Ground-state bootstrap of a Fermi–Pasta–Ulam–Tsingou chain with fixed ends

On the whole of ℝ⁴, with ħ = 1, H = 0.5p_x² + 0.5p_y² + 0.125p_z² + 0.5p_w² + V and
  V = [x² + (y − x)² + (z − y)² + (w − z)² + w²] + 0.5[x⁴ + (y − x)⁴ + (z − y)⁴ + (w − z)⁴ + w⁴].
Bound the ground energy E₀ on both sides.

Bounds, including derived ones, are rounded outwards (lower ones down, upper ones up). Widths, growth factors and percentages come from the printed numbers, and keep two significant digits.

Expanded, V = x⁴ − 2x³y + 3x²y² − 2xy³ + y⁴ − 2y³z + 3y²z² − 2yz³ + z⁴ − 2z³w + 3z²w² − 2zw³ + w⁴ + 2x² − 2xy + 2y² − 2yz + 2z² − 2zw + 2w². The ground state is invariant under (x, y, z, w) → (−x, −y, −z, −w). The partial derivatives of V are
  V_x = 4x³ − 6x²y + 6xy² − 2y³ + 4x − 2y
  V_y = −2x³ + 6x²y − 6xy² + 4y³ − 6y²z + 6yz² − 2z³ − 2x + 4y − 2z
  V_z = −2y³ + 6y²z − 6yz² + 4z³ − 6z²w + 6zw² − 2w³ − 2y + 4z − 2w
  V_w = −2z³ + 6z²w − 6zw² + 4w³ − 2z + 4w
Stationarity, ⟨[H, O]⟩ = 0, gives
  O = xp_x: ⟨p_x²⟩ = 4⟨x⁴⟩ − 6⟨x³y⟩ + 6⟨x²y²⟩ − 2⟨xy³⟩ + 4⟨x²⟩ − 2⟨xy⟩
  O = yp_y: ⟨p_y²⟩ = −2⟨x³y⟩ + 6⟨x²y²⟩ − 6⟨xy³⟩ + 4⟨y⁴⟩ − 6⟨y³z⟩ + 6⟨y²z²⟩ − 2⟨yz³⟩ − 2⟨xy⟩ + 4⟨y²⟩ − 2⟨yz⟩
  O = zp_z: ⟨p_z²⟩ = −8⟨y³z⟩ + 24⟨y²z²⟩ − 24⟨yz³⟩ + 16⟨z⁴⟩ − 24⟨z³w⟩ + 24⟨z²w²⟩ − 8⟨zw³⟩ − 8⟨yz⟩ + 16⟨z²⟩ − 8⟨zw⟩
  O = wp_w: ⟨p_w²⟩ = −2⟨z³w⟩ + 6⟨z²w²⟩ − 6⟨zw³⟩ + 4⟨w⁴⟩ − 2⟨zw⟩ + 4⟨w²⟩
  O = xp_y − yp_x: −2⟨x⁴⟩ + 2⟨x³y⟩ − 2⟨xy³⟩ − 6⟨xy²z⟩ + 6⟨xyz²⟩ − 2⟨xz³⟩ + 2⟨y⁴⟩ − 2⟨x²⟩ − 2⟨xz⟩ + 2⟨y²⟩ = 0
  O = 0.25xp_z − zp_x: −4⟨x³z⟩ + 6⟨x²yz⟩ − 0.5⟨xy³⟩ − 4.5⟨xy²z⟩ − 1.5⟨xyz²⟩ + ⟨xz³⟩ − 1.5⟨xz²w⟩ + 1.5⟨xzw²⟩ − 0.5⟨xw³⟩ + 2⟨y³z⟩ − 0.5⟨xy⟩ − 3⟨xz⟩ − 0.5⟨xw⟩ + 2⟨yz⟩ = 0
So E₀ = ⟨ε⟩, with ε = 3x⁴ − 6x³y + 9x²y² − 6xy³ + 3y⁴ − 6y³z + 9y²z² − 6yz³ + 3z⁴ − 6z³w + 9z²w² − 6zw³ + 3w⁴ + 4x² − 4xy + 4y² − 4yz + 4z² − 4zw + 4w².

Every state has ⟨O†O⟩ ≥ 0, and the ground state also has ⟨O†[H, O]⟩ ≥ 0, as O cannot lower its energy. For O = ∂_x + W, with a polynomial W, these are ⟨P⟩ ≥ 0 and ⟨N⟩ ≥ 0, where
  P = xV_x + W² − W_x, N = ½V_xx − 2WV_x + 0.5W_x² + 0.5W_y² + 0.125W_z² + 0.5W_w², and likewise in the other variables, with their own ⟨p²⟩ from above as the first term of P.

From below:
  O = ∂_x + 2.2x − 0.6y − 0.2z: P₁ = 4x⁴ − 6x³y + 6x²y² − 2xy³ + 8.84x² − 4.64xy − 0.88xz + 0.36y² + 0.24yz + 0.04z² − 2.2
  O = ∂_y − 0.6x + 2.1y − 0.9z: P₂ = −2x³y + 6x²y² − 6xy³ + 4y⁴ − 6y³z + 6y²z² − 2yz³ + 0.36x² − 4.52xy + 1.08xz + 8.41y² − 5.78yz + 0.81z² − 2.1
  O = ∂_z − 0.2x − 0.9y + 3.7z − 0.8w: P₃ = −8y³z + 24y²z² − 24yz³ + 16z⁴ − 24z³w + 24z²w² − 8zw³ + 0.04x² + 0.36xy − 1.48xz + 0.32xw + 0.81y² − 14.66yz + 1.44yw + 29.69z² − 13.92zw + 0.64w² − 3.7
  O = ∂_w − 0.8z + 2.2w: P₄ = −2z³w + 6z²w² − 6zw³ + 4w⁴ + 0.64z² − 5.52zw + 8.84w² − 2.2
  ε − 0.5P₁ − 0.5P₂ − 0.125P₃ − 0.5P₄ = x⁴ − 2x³y + 3x²y² − 2xy³ + y⁴ − 2y³z + 3y²z² − 2yz³ + z⁴ − 2z³w + 3z²w² − 2zw³ + w⁴ − 0.605x² + 0.535xy + 0.085xz − 0.04xw − 0.48625y² + 0.6025yz − 0.18yw − 0.45625z² + 0.5zw − 0.5w² + 3.7125
This is 3.49 plus a sum of squares, whose exact Gram matrix has size 11.
Hence E₀ ≥ 3.49.

Give weight 1 to x, y, z and w and weight 2 to each momentum. Both conditions, for all O up to a total weight, and stationarity, for products of two such O, form a semidefinite program in the moments. Its least and greatest ⟨H⟩ bound E₀, and its duals are checked exactly. The width between the bounds is relative to the zero-point energy, E₀ − min V ≈ 3.91.

constraints | free moments | lower | upper | width | seconds
⟨V⟩ with position moments only | 45 | 0 | none | — | 0.04
weight 2, without ⟨O†[H, O]⟩ ≥ 0 | 39 | 3.56 | none | — | 0.06
weight 2 (19 operators) | 39 | 3.56 | 4.45 | 0.23 | 0.09
weight 3 (55 operators) | 143 | 3.91226 | 3.930 | 0.0045 | 2

Trial states give E₀ ≤ 4.191 (Hartree product) and E₀ ≤ 3.91323 (15 oscillator states a variable). The bootstrap's upper bound passes the first at weight 3.

With constraints left out at weight 3, each bound's distance from the opposite end of the best interval, [3.91226, 3.91323], grows by the factor in brackets:

restriction | lower | upper
momenta appear in no product | 3.9088 (×4.6) | 4.32 (×23)
no O above weight 2 mixes variables | 3.78 (×140) | 4.08 (×9.5)
⟨O†O⟩ only to weight 2 | 3.56 (×360) | 4.45 (×30)
no O of weight 3 acts on y | 3.79 (×130) | 4.12 (×12)
no O of weight 3 acts on w | 3.80 (×120) | 4.09 (×10)

The same constraints bound other means. The further columns are uncertified.

mean of | certified at weight 3 | a loose optimum at weight 2, without ⟨O†[H, O]⟩ ≥ 0 | Hartree product state
x² | [0.2210, 0.2239] | 0.2543 | 0.19
y² | [0.2460, 0.2500] | 0.29 | 0.18
z² | [0.1399, 0.1424] | 0.17 | 0.092
w² | [0.2164, 0.2192] | 0.25 | 0.19
xy | [0.0780, 0.0808] | 0.089 | 0 within 10⁻⁴
zw | [0.0536, 0.0558] | 0.064 | 0 within 10⁻⁴
yw | [0.0293, 0.0319] | 0.037 | 0 within 10⁻⁴
x⁴ | [0.1426, 0.1483] | 0.06942 | 0.100
p_x² | [1.2754, 1.2843] | 1.11 | 1.35

The loose optimum has ⟨x⁴⟩/⟨x²⟩² = 1.07, while the true ratio is in [2.84, 3.04]. The variance of z is at least 0.139, so the dipole sum rule makes its polarizability at least 16 × 0.139² ≥ 0.309. A Gaussian with variances 0.19, 0.18, 0.092 and 0.19 gives E₀ ≤ 4.198, above the best upper bound by 7.3% of the zero-point energy.